The head of the 1 ← 0 band of ¹²C³²S

For the ¹Σ⁺ state of ¹²C³²S, let ρ = r/(1.544 Å) > 0 be the scaled bond length and z = 1 − 1/ρ. At rotational quantum number J, in cm⁻¹,

H_J = 0.8105(−d²/dρ² + J(J + 1)/ρ²) + V, V = 507000z² − 450000z³ − 670000z⁴ + 20000z⁵ + 13000000z⁶.

The constant B = 0.8105 belongs to the reduced mass 8.7252 u. V was fitted to CCSD(T)/def2-TZVPP energies from 1.34 to 1.83 Å (rms error 6 cm⁻¹ about its unrounded minimum) and made to keep a single well outside that range; the rounded numbers define H_J.

Its eigenvalues are E(v, J), v = 0, 1, …. The R branch has lines R(J) = E(1, J + 1) − E(0, J). Find a J at which they stop rising and turn back, and prove it. All claims are about this model, not about experiment.

Bounds, including derived ones, are rounded outwards (lower ones down, upper ones up). Widths come from the rounded bounds, not all of which are printed.

An uncertified grid solution has rotational constants B₀ = 0.807590 and B₁ = 0.801749. With m = J + 1 the lines are then near 1267.53 + 1.609339m − 0.005841m², highest at J ≈ 136.8. The centrifugal term −4Dm³, with D = 0.8105²/507000 = 1.30×10⁻⁶, moves this to 117.9, and the grid's own lines peak at J = 115. A proof needs opposite signs for

R(115) − R(114) = E(1, 116) − E(1, 115) − E(0, 115) + E(0, 114),
R(116) − R(115) = E(1, 117) − E(1, 116) − E(0, 116) + E(0, 115).

Upper bounds alone decide neither. Sharp lower bounds up to v = 1 need a rough one on v = 2. Sturm's theorem gives V ≥ 390000(z + 0.004)² − 29 on z < 1. This Kratzer potential has the exact levels 390000·1.004²·(1 − g/n²) − 29, with g = 390000/0.8105 = 481184.454 and n = v + ½ + √(g + (J + ½)²). Hence E(2, 114) ≥ 13105 (n = 705.560953), E(2, 115) ≥ 13281 (n = 705.724505), E(2, 116) ≥ 13458 (n = 705.889440) and E(2, 117) ≥ 13637 (n = 706.055758).

At J = 116, the 2 functions ρ^(770.3 + k) exp(−750ρ), k = 0, 1, have Ritz values θ = 11360.83, 12548.09, rounded up. The residuals (H − θᵢ)φᵢ of the Ritz vectors have the Gram matrix

G ≈ [362.2, −106.0; −106.0, 1367].

The distances to 13458 are d = 2097, 909.9. Lehmann's lower bounds are the eigenvalues of the matrix form of Temple's formula,

θᵢδᵢⱼ − Gᵢⱼ/√(dᵢdⱼ) ≈ [11360.65, 0.08; 0.08, 12546.58],

namely E(0, 116) ≥ 11360.65 and E(1, 116) ≥ 12546.57.

The table's first two rows take their upper bounds from ρ^770.3 to ρ^771.3, times exp(−750ρ), and each later row adds one power at either end. Widths of enclosures are relative to 2B = 1.621, the spacing of lines near the band's origin. Bounds that are not printed are kept to 6 decimals. Lehmann's times leave out optimizing the Kratzer potential and the exponents.

lower bounds | width of E(0, 116) | width of E(1, 116) | R(115) − R(114) | R(116) − R(115) | time
Kratzer | 3860% | 10300% | [−230, 230] | [−230, 230] | 200 ms
Lehmann, 2 functions | 11% | 94% | [−1.9, 1.8] | [−1.8, 1.9] | 20 ms
Lehmann, 4 functions | 0.058% | 91% | [−1.5, 1.5] | [−1.5, 1.5] | 20 ms
Lehmann, 6 functions | 0.0043% | 0.070% | [0.0085, 0.0111] | [−0.0078, −0.0054] | 20 ms
Lehmann, 8 functions | 0.00012% | 0.0030% | [0.009676, 0.009769] | [−0.00667, −0.00655] | 30 ms
Lehmann, 10 functions | 6.2×10⁻⁵% | 6.2×10⁻⁵% | [0.009724, 0.009729] | [−0.006612, −0.006608] | 40 ms

Both signs are first decided with 6 functions. The last row gives

J | E(0, J) | E(1, J + 1) | R(J)
114 | [11003.599773, 11003.599774] | [12369.827961, 12369.827963] | [1366.228187, 1366.228190]
115 | [11181.456724, 11181.456725] | [12547.694639, 12547.694640] | [1366.237914, 1366.237916]
116 | [11360.721399, 11360.721400] | [12726.952704, 12726.952705] | [1366.231304, 1366.231306]

So the R branch of ¹²C³²S turns back at J = 115, about 98.7 cm⁻¹ above the band's origin. The rigid estimate 136.8 is 22 lines too late, and the corrected one, 117.9, is 3 lines too late.

Gaps and ratios use the printed bounds unless stated. Intermediate decimals and uncertified values are each rounded from full precision.